Four estimates tested against bounds for the quantum Blume–Capel model on an open chain of three sites

The bonds ⟨ij⟩ are 1–2, 2–3. For spins 1, H = Σ J SᵢᶻSⱼᶻ + Σ D (Sᵢᶻ)² − Σ h Sᵢˣ. On which side of the lowest eigenvalue E₀ do the usual estimates from three moments of a state φ fall?
  (a) J = −2; D = 4 on site 2 and 1 elsewhere; h = 2; φ is built from a configuration of lowest energy
  (b) J = −1; D = −1; h = 4; φ is built from a configuration of lowest energy

Bounds are rounded outwards (lower ones down, upper ones up), while estimates and Ritz values are rounded to the nearest. Percentages come from the rounded numbers as printed.

(a) To avoid roots, write each coefficient as ψ times √2 for every site with Sᶻ = 0. No off-diagonal element is positive, so by Perron–Frobenius some ground state is nonnegative and has every symmetry. Up to the site permutation (1 3), and flipping all spins, the amplitudes (with their weights) are ψ₁ on ↑↑↑ (2), ψ₂ on ↑↑0 (8), ψ₃ on ↑↑↓ (4), ψ₄ on ↑0↑ (4), ψ₅ on ↑00 (16), ψ₆ on ↑0↓ (4), ψ₇ on ↑↓↑ (2), ψ₈ on ↑↓0 (8), ψ₉ on 0↑0 (8), ψ₁₀ on 000 (8). The weight w counts the configurations that share an amplitude, times 2 for each site with Sᶻ = 0. H is symmetric for the squared norm Σ wψ², and ⟨H⟩ = Σ wψ(Hψ)/Σ wψ². On the amplitudes, H acts as
  (Hψ)₁ = 2ψ₁ − 4ψ₂ − 2ψ₄
  (Hψ)₂ = −ψ₁ + 3ψ₂ − ψ₃ − 2ψ₅ − 2ψ₉
  (Hψ)₃ = −2ψ₂ + 6ψ₃ − 2ψ₆ − 2ψ₈
  (Hψ)₄ = −ψ₁ + 2ψ₄ − 4ψ₅ − ψ₇
  (Hψ)₅ = −ψ₂ − ψ₄ + ψ₅ − ψ₆ − ψ₈ − 2ψ₁₀
  (Hψ)₆ = −2ψ₃ − 4ψ₅ + 2ψ₆
  (Hψ)₇ = −2ψ₄ + 10ψ₇ − 4ψ₈
  (Hψ)₈ = −ψ₃ − 2ψ₅ − ψ₇ + 7ψ₈ − 2ψ₉
  (Hψ)₉ = −2ψ₂ − 2ψ₈ + 4ψ₉ − 2ψ₁₀
  (Hψ)₁₀ = −4ψ₅ − 2ψ₉

φ = (0, 0, 0, 0, 0, 0, 0, 0, 0, 1) has Hφ = (0, 0, 0, 0, −2, 0, 0, 0, −2, 0) and H²φ = (0, 8, 0, 8, −2, 8, 0, 8, −8, 12). Its means of H, H² and H³ are 0/8, 96/8, 192/8, so its energy is η = 0, with variance σ² = 12 and third central moment κ = 24. In the span of φ and Hφ, the Ritz values are η + y ± √(y² + σ²) with y = κ/(2σ²), here 1 ± √(1 + 12) ≈ −2.606, 4.606, and φ's squared overlap with the lower state is p = [1 + y/√(y² + σ²)]/2 ≈ 0.639.

For any positive ψ, the lowest level is a weighted average of the entry-by-entry ratios Hψ/ψ, as the overlap of ψ with that nonnegative ground state shows. So the least ratio is a lower bound (Barta), while ⟨H⟩ is an upper bound. ψ = (28, 25, 15, 34, 42, 33, 9, 14, 23, 53) gives Hψ = (−112, −98, −54, −137, −170, −132, −34, −56, −92, −214), with ratios of about −4, −3.92, −3.6, −4.03, −4.05, −4, −3.78, −4, −4, −4.04. The least gives E₀ ≥ −85/21 ≥ −4.0477, and ⟨H⟩ = (−6272 − 19600 − 3240 − 18632 − 114240 − 17424 − 612 − 6272 − 16928 − 90736)/(1568 + 5000 + 900 + 4624 + 28224 + 4356 + 162 + 1568 + 4232 + 22472) ≤ −4.0209.

Hence −4.0477 ≤ E₀ ≤ −4.0209, a gap of 0.67% of the trial energy's depth below the best unsymmetrized configuration (at 0). Numerically (uncertified) E₀ ≈ −4.0215, so the lower bound has 98% of the slack.

Set against that enclosure, the estimates from φ (with the Ritz values and p unrounded) are
  Weinstein, η − σ: −3.464, above E₀
  Temple, η − σ²/(β − η) with the upper Ritz value for β: −2.606, above E₀
  Davidson, which multiplies the lower Ritz value's gain on η by 2 − p: −3.547, above E₀
  connected moments, η − σ⁴/κ: −6.000, below E₀
Temple's formula has returned the lower Ritz value, an upper bound: it needs a β that is at most the second level. Weinstein's interval η ± σ always holds some level, but here not the lowest.

(b) Now
  (Hψ)₁ = −5ψ₁ − 8ψ₂ − 4ψ₄
  (Hψ)₂ = −2ψ₁ − 3ψ₂ − 2ψ₃ − 4ψ₅ − 4ψ₉
  (Hψ)₃ = −4ψ₂ − 3ψ₃ − 4ψ₆ − 4ψ₈
  (Hψ)₄ = −2ψ₁ − 2ψ₄ − 8ψ₅ − 2ψ₇
  (Hψ)₅ = −2ψ₂ − 2ψ₄ − ψ₅ − 2ψ₆ − 2ψ₈ − 4ψ₁₀
  (Hψ)₆ = −4ψ₃ − 8ψ₅ − 2ψ₆
  (Hψ)₇ = −4ψ₄ − ψ₇ − 8ψ₈
  (Hψ)₈ = −2ψ₃ − 4ψ₅ − 2ψ₇ − ψ₈ − 4ψ₉
  (Hψ)₉ = −4ψ₂ − 4ψ₈ − ψ₉ − 4ψ₁₀
  (Hψ)₁₀ = −8ψ₅ − 4ψ₉

φ = (1, 0, 0, 0, 0, 0, 0, 0, 0, 0) has Hφ = (−5, −2, 0, −2, 0, 0, 0, 0, 0, 0) and H²φ = (49, 16, 8, 14, 8, 0, 8, 0, 8, 0). Its means of H, H² and H³ are −10/2, 98/2, −858/2, so η = −5, with σ² = 24 and κ = 56. The Ritz values are −23/6 ± √(49/36 + 24) ≈ −8.869, 1.203, and p ≈ 0.616.

ψ = (56, 42, 41, 37, 32, 36, 32, 32, 32, 28) gives Hψ = (−764, −576, −563, −506, −438, −492, −436, −434, −440, −384), with ratios of about −13.64, −13.71, −13.73, −13.68, −13.69, −13.67, −13.625, −13.56, −13.75, −13.71. The least gives E₀ ≥ −55/4 = −13.75, and ⟨H⟩ = (−85568 − 193536 − 92332 − 74888 − 224256 − 70848 − 27904 − 111104 − 112640 − 86016)/(6272 + 14112 + 6724 + 5476 + 16384 + 5184 + 2048 + 8192 + 8192 + 6272) ≤ −13.6843.

Hence −13.75 ≤ E₀ ≤ −13.6843, a gap of 0.76% of the trial energy's depth below the best unsymmetrized configuration (at −5). Numerically E₀ ≈ −13.6846, so the lower bound has over 99% of the slack.

Set against that enclosure, the estimates from φ (with the Ritz values and p unrounded) are
  Weinstein: −9.899, above E₀
  Temple: −8.869, above E₀
  Davidson: −10.356, above E₀
  connected moments: −15.286, below E₀